Two-mode Rabi model with a Kerr term: can a converged truncation be trusted?

A doublet (σz = ±1, σ₊ = σ₋† = |↑⟩⟨↓|) couples to untruncated oscillators a and b. In units of a's quantum,
H = a†a + b†b + 10σz + 0.001a†²a² + 0.96(ab + a†b†)(σ₊ + σ₋).
Among the states that H connects to |0,1,↓⟩ (no quanta in a, one in b), the lowest level seems to settle when a few are kept. Is that plateau the sector's ground energy?

Bounds are rounded outwards (lower ones down, upper ones up). Gaps and percentages come from the printed numbers, and the percentage for the plateau is rounded up.

abσ₊ annihilates |0,1,↓⟩, and a†b†σ₊ and a†b†σ₋ alternately generate |0,1,↓⟩, |1,2,↑⟩, |2,3,↓⟩, |3,4,↑⟩, |4,5,↓⟩, …. In this chain d(n) = ⟨n|H|n⟩ and β(n) = ⟨n−1|H|n⟩², counting sites from 0.
|2j,2j+1,↓⟩: d(2j) = 2j + (2j+1) − 10 + 0.001(2j)(2j−1) = 0.004j² + 3.998j − 9, β(2j) = 0.9216(2j+1)(2j).
|2j+1,2j+2,↑⟩: d(2j+1) = (2j+1) + (2j+2) + 10 + 0.001(2j+1)(2j) = 0.004j² + 4.002j + 13, β(2j+1) = 0.9216(2j+2)(2j+1).
Thus d = −9, 13, −4.998, 17.006, −0.988, 21.02, 3.03, 25.042, … and β = 0, 1.8432, 5.5296, 11.0592, 18.432, 27.648, 38.7072, 51.6096, ….

Cut after sites 1, 2, 3, 4, 6 and 8, the chain gives the upper bounds −9.08346516, −9.08888376, −9.08955428, −9.08962709, −9.08963899 and −9.08963927.

Further along, a flat wave of alternating sign has about this energy:
n | (d(n) + d(n+1))/2 | β(n+1) | β(n+2) | mean d minus both √β
2 | 6.004 | 11.0592 | 18.432 | −1.61
4 | 10.016 | 27.648 | 38.7072 | −1.46
10 | 22.1 | 121.6512 | 143.7696 | −0.920
20 | 42.4 | 425.7792 | 466.3296 | 0.171
40 | 83.6 | 1586.9952 | 1664.4096 | 2.97
100 | 212 | 9494.3232 | 9682.3296 | 16.2
200 | 442 | 37418.8032 | 37791.1296 | 54.2
400 | 962 | 148563.7632 | 149304.7296 | 190

For any weight q > 0, a link can lower the energy by at most qψ(n)² + (β/q)ψ(n−1)², by a completed square. So H ≥ diag R, with R(n) = d(n) − q(n) − β(n+1)/q(n+1) and q(0) = 0. The weights q(2j) = 0.9(2j+1) and q(2j+1) = 1.2(2j+2) give, for n ≥ 1,
R(2j) = 0.004j² + 3.998j − 9 − 0.9(2j+1) − 0.768(2j+1) = 0.004j² + 0.662j − 10.668,
R(2j+1) = 0.004j² + 4.002j + 13 − 1.2(2j+2) − 1.024(2j+2) = 0.004j² − 0.446j + 8.552.
So the lowest energy is E ≥ R(2) = −10.002.

Now keep up to 8 sites exact. For the tail, q(2j) = 0.96(2j+1) and q(2j+1) = 1.2(2j+2) give, for n ≥ 1,
R(2j) = 0.004j² + 3.998j − 9 − 0.96(2j+1) − 0.768(2j+1) = 0.004j² + 0.542j − 10.728,
R(2j+1) = 0.004j² + 4.002j + 13 − 1.2(2j+2) − 0.96(2j+2) = 0.004j² − 0.318j + 8.68.
Beyond site 7, R(n) ≥ R(8) = −8.496 ≥ x = −9.08965, so there the pivots of H − x, eliminated inwards by p(n) = d(n) − x − β(n+1)/p(n+1), are at least q(n). From q(8) = 8.64, rounding down:
p(7): 34.13165 − 66.3552/8.64 → 26.45165
p(6): 12.11965 − 51.6096/26.45165 → 10.16855
p(5): 30.10965 − 38.7072/10.16855 → 26.30308
p(4): 8.10165 − 27.648/26.30308 → 7.05051
p(3): 26.09565 − 18.432/7.05051 → 23.48137
p(2): 4.09165 − 11.0592/23.48137 → 3.62067
p(1): 22.08965 − 5.5296/3.62067 → 20.56241
p(0): 0.08965 − 1.8432/20.56241 → 0.00001
All are positive, so E ≥ −9.08965. Each row below is a separate certificate, whose pivots keep more digits than the worked ones. With S = d(0) − E ≈ 0.0896:
last site kept | lower (pivots) | upper (chain cut there) | gap/S | time
1 | −10.19 (tail) | −9.08 | 12 | 3 ms
2 | −9.63 (tail) | −9.08 | 6.1 | 3 ms
3 | −9.63 (tail) | −9.08 | 6.1 | 4 ms
4 | −9.089708 | −9.089627 | 9.0e-4 | 4 ms
6 | −9.0896405 | −9.0896389 | 1.8e-5 | 3 ms
7 | −9.089639322 | −9.089639236 | 9.6e-7 | 4 ms
(tail): set by the least R further out.

So the plateau is the lowest level, to within 0.00006% of S. The last trial state peaks on site 0, |0,1,↓⟩, with ⟨a†a⟩ ≈ 0.00816, ⟨b†b⟩ ≈ 1.01 and ⟨σz⟩ ≈ −0.991 (uncertified). The first bound is short by 1018% of S.